Ground-state bootstrap of an anharmonic well in a magnetic field

A spinless particle of unit mass and charge moves in ℝ², with ħ = 1, in a uniform field B = 3 across the plane. H = ½(p − A)² + V, with A = ½B(−y, x) and
  V = 2(x² + y²) − 0.25(x² + y²)² + 2x²y² + 0.1(x² + y²)³ + 0.5(x³ − 3xy²).
Bound the ground energy E₀ on both sides.

Bounds, including those on V and trial energies, are rounded outwards (lower ones down, upper ones up). Widths and growth factors come from the printed numbers.

Expanded,
  H = 0.5p_x² + 0.5p_y² − 1.5xp_y + 1.5yp_x + 0.1x⁶ + 0.3x⁴y² + 0.3x²y⁴ + 0.1y⁶ − 0.25x⁴ + 1.5x²y² − 0.25y⁴ + 0.5x³ − 1.5xy² + 3.125x² + 3.125y².
Means are averaged over the symmetry y → −y with complex conjugation. The equations of motion are
  i[H, x] = p_x + 1.5y
  i[H, y] = p_y − 1.5x
  i[H, p_x] = 1.5p_y − 0.6x⁵ − 1.2x³y² − 0.6xy⁴ + x³ − 3xy² − 1.5x² + 1.5y² − 6.25x
  i[H, p_y] = −1.5p_x − 0.6x⁴y − 1.2x²y³ − 0.6y⁵ − 3x²y + y³ + 3xy − 6.25y
and stationarity gives
  O = y: ⟨p_y⟩ − 1.5⟨x⟩ = 0
  O = p_x: 1.5⟨p_y⟩ − 0.6⟨x⁵⟩ − 1.2⟨x³y²⟩ − 0.6⟨xy⁴⟩ + ⟨x³⟩ − 3⟨xy²⟩ − 1.5⟨x²⟩ + 1.5⟨y²⟩ − 6.25⟨x⟩ = 0
  O = xy: ⟨xp_y⟩ + ⟨yp_x⟩ − 1.5⟨x²⟩ + 1.5⟨y²⟩ = 0
  O = xp_x: ⟨p_x²⟩ + 1.5⟨xp_y⟩ + 1.5⟨yp_x⟩ − 0.6⟨x⁶⟩ − 1.2⟨x⁴y²⟩ − 0.6⟨x²y⁴⟩ + ⟨x⁴⟩ − 3⟨x²y²⟩ − 1.5⟨x³⟩ + 1.5⟨xy²⟩ − 6.25⟨x²⟩ = 0
  O = yp_y: ⟨p_y²⟩ − 1.5⟨xp_y⟩ − 1.5⟨yp_x⟩ − 0.6⟨x⁴y²⟩ − 1.2⟨x²y⁴⟩ − 0.6⟨y⁶⟩ − 3⟨x²y²⟩ + ⟨y⁴⟩ + 3⟨xy²⟩ − 6.25⟨y²⟩ = 0
No operator lowers the ground energy, so ⟨O†[H, O]⟩ ≥ 0:
  O = x − iy: −⟨xp_y⟩ + ⟨yp_x⟩ + 1.5⟨x²⟩ + 1.5⟨y²⟩ + 1 ≥ 0
  O = p_x + ip_y: −1.5⟨p_x²⟩ − 1.5⟨p_y²⟩ + 0.6⟨x⁵p_y⟩ − 0.6⟨x⁴yp_x⟩ + 1.2⟨x³y²p_y⟩ − 1.2⟨x²y³p_x⟩ + 0.6⟨xy⁴p_y⟩ − 0.6⟨y⁵p_x⟩ − ⟨x³p_y⟩ − 3⟨x²yp_x⟩ + 3⟨xy²p_y⟩ + ⟨y³p_x⟩ + 1.5⟨x²p_y⟩ + 3⟨xyp_x⟩ − 1.5⟨y²p_y⟩ + 6.25⟨xp_y⟩ − 6.25⟨yp_x⟩ + 1.8⟨x⁴⟩ + 3.6⟨x²y²⟩ + 1.8⟨y⁴⟩ + 6.25 ≥ 0
  O = p_x − ip_y: 1.5⟨p_x²⟩ + 1.5⟨p_y²⟩ − 0.6⟨x⁵p_y⟩ + 0.6⟨x⁴yp_x⟩ − 1.2⟨x³y²p_y⟩ + 1.2⟨x²y³p_x⟩ − 0.6⟨xy⁴p_y⟩ + 0.6⟨y⁵p_x⟩ + ⟨x³p_y⟩ + 3⟨x²yp_x⟩ − 3⟨xy²p_y⟩ − ⟨y³p_x⟩ − 1.5⟨x²p_y⟩ − 3⟨xyp_x⟩ + 1.5⟨y²p_y⟩ − 6.25⟨xp_y⟩ + 6.25⟨yp_x⟩ + 1.8⟨x⁴⟩ + 3.6⟨x²y²⟩ + 1.8⟨y⁴⟩ + 6.25 ≥ 0
  O = p_x − ix: −⟨p_x²⟩ + 1.5⟨xp_y⟩ − 1.5⟨yp_x⟩ − 0.6⟨x⁶⟩ − 1.2⟨x⁴y²⟩ − 0.6⟨x²y⁴⟩ + 2.5⟨x⁴⟩ − 1.2⟨x²y²⟩ + 0.3⟨y⁴⟩ − 1.5⟨x³⟩ + 1.5⟨xy²⟩ − 7.75⟨x²⟩ + 1.5⟨y²⟩ + 1.5⟨x⟩ + 3.625 ≥ 0
  O = p_y − iy: −⟨p_y²⟩ + 1.5⟨xp_y⟩ − 1.5⟨yp_x⟩ − 0.6⟨x⁴y²⟩ − 1.2⟨x²y⁴⟩ − 0.6⟨y⁶⟩ + 0.3⟨x⁴⟩ − 1.2⟨x²y²⟩ + 2.5⟨y⁴⟩ + 3⟨xy²⟩ + 1.5⟨x²⟩ − 7.75⟨y²⟩ − 1.5⟨x⟩ + 3.625 ≥ 0
Products of x and p are Weyl-ordered.

The lowest Landau level and V ≥ −0.001, which a sum of squares proves, give E₀ ≥ 1.499.

By themselves, squares O†O with O above weight 3 add nothing, since their leading terms can't cancel. They count in the rows that impose both ⟨O†O⟩ ≥ 0 and ⟨O†[H, O]⟩ ≥ 0. The weights are 1 for x and y and 3 for each momentum. The table has the least and greatest ⟨H⟩ that the constraints allow, for all O up to a weight, from exactly checked semidefinite duals. The width between them is relative to E₀ − min V ≈ 2.53.

constraints | free moments | lower | upper | width | seconds
squares only | 27 | 2.513 | none | — | 0.03
both, weight 3 | 27 | 2.513 | 2.70 | 0.074 | 0.05
both, weight 4 | 48 | 2.5236 | 2.5333 | 0.0038 | 0.2
both, weight 5 | 76 | 2.525343 | 2.52556 | 8.6×10⁻⁵ | 0.9
both, weight 6 | 106 | 2.52536153 | 2.5253644 | 1.1×10⁻⁶ | 4

A trial state with 46 oscillator states a mode gives E₀ ≤ 2.52536187. With constraints left out at weight 4, each bound's distance from the opposite end of the best interval, [2.52536153, 2.52536187], grows by the factor in brackets:

restriction | lower | upper
momenta appear in no product | 2.513 (×7.0) | 2.67 (×18)
no O above weight 3 mixes variables | 2.515 (×5.9) | 2.597 (×9.0)
⟨O†[H, O]⟩ ≥ 0 only to weight 3, stationarity kept | 2.513 (×7.0) | 2.550 (×3.1)
⟨O†O⟩ only to weight 3 | 2.513 (×7.0) | 2.623 (×12)

With ⟨H⟩ at most the trial state's energy, the constraints bound other means, beside uncertified values.

mean of | certified at weight 4 | an optimum with squares only
L = xp_y − yp_x | [0.0056, 0.0103] | 0.0087
x² + y² | [0.3908, 0.3945] | 0.40
x | [−0.0086, −0.0056] | −0.0070
x² − y² | [0.0002, 0.0036] | 0.0013
(x² + y²)² | [0.304, 0.320] | 0.31

The trial states (x + iy)ᵐ exp(−(x² + y²)/4v) have energies
  m = 0: 0.25/v + 6.25v + 4.8v³ ≤ 2.537 at v = 0.19
  m = 1: 0.5/v − 1.5 + 12.5v + 19.2v³ ≤ 3.639 at v = 0.19
At B = 0, weight 4 and a trial state put the ground energy in [2.0452, 2.0490], so the diamagnetic shift is in [0.47636, 0.48017]. In other fields, at weight 4:

B | E₀ | ⟨xp_y − yp_x⟩
1.5 | [2.173, 2.187] | [0.0029, 0.0108]
4.5 | [3.0233, 3.0300] | [0.006, 0.019]
6 | [3.6124, 3.6171] | [0.006, 0.018]